A three-state model of the C2–C3 π bond order in isobenzofuran, bounded by hand

Isobenzofuran, C₈H₆O, has the SMILES c1ccc2cocc2c1, whose order numbers its heavy atoms. It is held planar, with these (y, z) in Å and their images under y → −y: C1 (0.72, −1.87), C3 (−1.44, −0.70), C4 (−0.73, 0.54), C5 (−1.10, 1.86), O6 (0, 2.65). Hydrogens lie on the outer bisectors, with C–H = 1.09 Å. Take the Coulomb Hamiltonian Ĥ of 8 of its 10 valence π electrons (54 electrons in all are frozen) in 8 orbitals: π₂² π₃² π₄² π₅² of Hartree–Fock (RHF) in 6-31G, and the 4 virtual π combinations closest to the STO-3G space. A is the C2–C3 π bond order, ½(u†v + v†u) summed over spin, for their atomic p_x orbitals u and v, averaged over its C₂v images. Atomic orbitals are the valence STO-3G functions, projected on all valence π orbitals, inactive ones included, and Löwdin-orthogonalized.

Keep only the RHF determinant Φ and the normalized parts π₅² → π₆² of ĤΦ and π₄ → π₆ of AΦ. In that order, rounding defines a finite model. With rows separated by semicolons, the energy above Φ's, in 0.01 Eh, is
H = [0, 6, 0; 6, 44, −3; 0, −3, 35],
and A = 0.8425 + 0.01B, with
B = [0, 0, 11; 0, −49, 0; 11, 0, −18].
Enclose ⟨B⟩ in the lowest eigenvector ψ of H, whose eigenvalue is E₀. Bounds are rounded outwards.

The bounds on s² and 2sΔ, and the second proof's energy U, are rounded up before they are used. Widths and the percentage come from the printed numbers.

Without its first row and column, H has Gershgorin discs that start at 44 − 3 = 41 and 35 − 3 = 32. By interlacing, its second eigenvalue is at least β = 32. The discs of B give −49 ≤ B ≤ 11. A trial vector with mean energy U and variance σ² is within an angle of ψ whose sine s obeys s² ≤ σ²/(σ² + (β − U)²). If B has mean b and variance Δ² in it, splitting ψ along and across it gives b − 2sΔ − s²(b + 49) ≤ ⟨B⟩ ≤ b + 2sΔ + s²(11 − b).

Φ itself has U = b = 0, σ² = 6² = 36 and Δ² = 11² = 121. So s² ≤ 36/(36 + 32²) ≈ 0.0340, 2sΔ ≤ 4.06, and ⟨B⟩ lies in [−6, 5].

First-order perturbation theory gives (1, −6/44, 0/35), and 20 times that rounds to v = (20, −3, 0). Then v·v = 409, Hv = (−18, −12, 9) and Bv = (0, 147, 220), so U = −324/409 ≈ −0.792176, σ² = 549/409 − U² ≈ 0.71476, b = −441/409 ≈ −1.078 and Δ² = 70009/409 − b² ≈ 170.0. So s² ≤ 0.71476/(0.71476 + 32.792²) ≈ 0.000665, 2sΔ ≤ 0.673, and ⟨B⟩ lies in [−1.8, −0.3].

Correcting each entry but the first by its residual over H_ii − U gives (20, −3 + 14.4/44.8, −9/35.8), and 5 times that rounds to v = (100, −13, −1). Then v·v = 10170, Hv = (−78, 31, 4) and Bv = (−11, 637, 1118), so U = −8207/10170 ≈ −0.8069813, σ² = 7061/10170 − U² ≈ 0.043078, b = −10499/10170 ≈ −1.032 and Δ² = 1655814/10170 − b² ≈ 161.7. So s² ≤ 0.043078/(0.043078 + 32.807²) ≈ 4.01×10⁻⁵, 2sΔ ≤ 0.162, and ⟨B⟩ lies in [−1.20, −0.86].

Correcting each entry but the first by its residual over H_ii − U gives (100, −13 − 20.5/44.8, −1 − 3.2/35.8), and 5 times that rounds to v = (500, −67, −5). Then v·v = 254514, Hv = (−402, 67, 26) and Bv = (−55, 3283, 5590), so U = −205619/254514 ≈ −0.80788876, σ² = 166769/254514 − U² ≈ 0.0025606, b = −275411/254514 ≈ −1.082 and Δ² = 42029214/254514 − b² ≈ 164.0. So s² ≤ 0.0025606/(0.0025606 + 32.808²) ≈ 2.38×10⁻⁶, 2sΔ ≤ 0.0396, and ⟨B⟩ lies in [−1.122, −1.042].

A second proof needs no gap. If H + λB − L is positive, its mean in ψ gives λ⟨B⟩ ≥ L − E₀ ≥ L − U, with U = −0.80788 from the last v. Each L is just under the lowest eigenvalue of H + λB, found numerically, at the best of 12 round λ of each sign. For λ = 0.005 and L = −0.81368 that matrix is [0.81368, 6, 0.055; 6, 44.56868, −3; 0.055, −3, 35.72368]. Eliminating from the last row up, exactly but shown rounded, leaves [0.813595, 6.004619; 6.004619, 44.316746], and finally 0.813595 − 6.004619²/44.316746 ≈ 1×10⁻⁵. All pivots are positive, so ⟨B⟩ ≥ (−0.81368 + 0.80788)/0.005 = −1.16.

For λ = −0.005 and L = −0.80249 that matrix is [0.80249, 6, −0.055; 6, 45.04749, −3; −0.055, −3, 35.89249]. Eliminating from the last row up, exactly but shown rounded, leaves [0.802406, 5.995403; 5.995403, 44.796741], and finally 0.802406 − 5.995403²/44.796741 ≈ 7×10⁻⁶. All pivots are positive, so ⟨B⟩ ≤ (−0.80249 + 0.80788)/(−0.005) = −1.078.

The two intervals are about equally wide. Together they put ⟨B⟩ in [−1.122, −1.078], and this model's ⟨A⟩ in [0.83128, 0.83172]. Diagonalization (uncertified) gives E₀ = −0.80796, a second eigenvalue of 34.2 against β = 32, and ⟨B⟩ = −1.119, of whose size the width is 3.9%. With all ¹A₁ states of these orbitals, ⟨A⟩ would be 0.786; the bounds cover neither the truncation nor the rounding.